8 + 10 unequal charges on the sphere S³ with the inverse-cube repulsion 1/r³

18 classical particles lie on the unit sphere in ℝ⁴: 8 of kind A with charge q = 1 and 10 of kind B with charge q = 10. A pair at chord distance r has the energy qq′ times 1/r³. Enclose the lowest total energy E₀.

Bounds are rounded outwards (lower ones down, upper ones up). Unless stated otherwise, gaps come from the printed bounds.

With t = x·y = 1 − r²/2, two unit charges have f(t) = 1/(2 − 2t)^(3/2). The zonal polynomials of S³ are P₁ = t, P₂ = (4t² − 1)/3, P₃ = 2t³ − t, P₄ = (16t⁴ − 12t² + 1)/5, … By the addition theorem, Σ_ij z_i z_j P_k(t_ij) ≥ 0 for any weights z.

First take z = q. Then any h = Σ c_k P_k ≤ f with c₁, c₂, … ≥ 0 gives E₀ ≥ [11664c₀ − 1008h(1)]/2, as Σq = 108 and Σq² = 1008. That is the Delsarte–Yudin problem for M = 81/7 ≈ 11.571 equal particles. If their low multipoles vanished, a particle's partners would have Σ t^j = M⟨t^j⟩ − 1, with the uniform average ⟨t^j⟩, that is −1, 1.8929, −1, 0.4464, … The best h of degree m touches f at the nodes t of their Gauss or Radau rule, with weights w, and proves 504 Σ w f. The table uses the unrounded t and w.
m | t (w) | f(t) | lower bound
1 | −0.095 (10.57) | 0.3087 | 1644
2 | −1 (1.82), 0.093 (8.75) | 0.1250, 0.4095 | 1921
3 | −0.662 (3.66), 0.205 (6.92) | 0.1650, 0.4991 | 2043.4

A single h touches f at the same t for all pairs, whatever their charges. Instead give pairs of the kinds a and b their own h_ab = c_ab + Σ G_k[a, b] P_k ≤ f. If the matrices G_k are positive semidefinite, each multipole term T_k = ½ Σ_ij q_i q_j G_k[a_i, a_j] P_k(t_ij) is nonnegative, and E is a constant plus Σ_pairs qq′(f − h_ab) + Σ T_k. A certificate of degree 4, checked in interval arithmetic, is
h_AA = 0.6359 + 1.675 P₁ + 1.968 P₂ + 2.05 P₃ + 1.246 P₄
h_AB = 0.6189 + 1.119 P₁ + 1.024 P₂ + 0.637 P₃ + 0.132 P₄
h_BB = 0.5243 + 0.765 P₁ + 0.533 P₂ + 0.198 P₃ + 0.014 P₄
The G_k pass an exact positivity test, with determinants 0.029, 0.00037, 0.00013, 2.0×10⁻⁵. The constant is qq′c_ab for each pair, less ½q² Σ_k G_k[a, a] for each particle:
E₀ ≥ 28 × 0.6359 + 800 × 0.6189 + 4500 × 0.5243 − 4 × 6.939 − 500 × 1.51 = 2089.5192.

Semidefinite programs give the best certificates. The middle columns are the dual optimum's nearest shell with at least 0.05 partners, as t (partners), and are uncertified.
degree | A around A | A around B | B around B | lower bound | seconds
1 | 0.065 (7) | −0.018 (8) | −0.109 (9) | 1648 | 0.06
2 | 0.344 (4.46) | 0.218 (6.57) | 0.067 (7.5) | 1932 | 0.08
4 | 0.697 (1.5) | 0.447 (4.3) | 0.152 (6.25) | 2090.2 | 0.1
5 | 0.713 (0.54) | 0.463 (4.31) | 0.146 (6.3) | 2092.1 | 0.2
9 | 0.727 (0.49) | 0.468 (4.16) | 0.157 (6.12) | 2098.0 | 0.3
16 | 0.725 (0.53) | 0.468 (4.14) | 0.156 (6.13) | 2098.0 | 0.6

The best of 800 numerical descents has its nearest pairs in these ranges (up to four in a row).
pairs | t (partners) | energy of all such pairs
A around A | 0.82 (0.75), 0.35 (0.25), 0.11 (0.5), −0.06 (0.5) | 20.8
A around B | 0.58 to 0.4 (3.8), 0.2 (0.4), 0.11 (0.4), 0.01 to −0.003 (0.2) | 445.1
B around B | 0.22 to 0.12 (5.8), −0.02 (0.2), −0.54 to −0.61 (1.2), −0.68 to −0.72 (1.6) | 1644.7
So 2098.0 ≤ E₀ ≤ 2110.6. Relative to the upper bound, the gap is 3.2% with a single h of degree 3, and with matrices 22% at degree 1, 8.5% at 2, 0.97% at 4, 0.88% at 5, 0.60% at 9 and 0.60% at 16.

From unrounded values, the last gap comes from f − h on AB pairs (35%), f − h on AA pairs (14%), f − h on BB pairs (13%), T₆ (9%) and other terms, each no larger (29% in all). In the degree-16 certificate, the top eigenvectors of G₁, G₂, …, times the charges, weight a B 6.04, 4.67, 2.79, 0.96, −0.18, −1.5, −3.92 times as much as an A, against the charge ratio 10.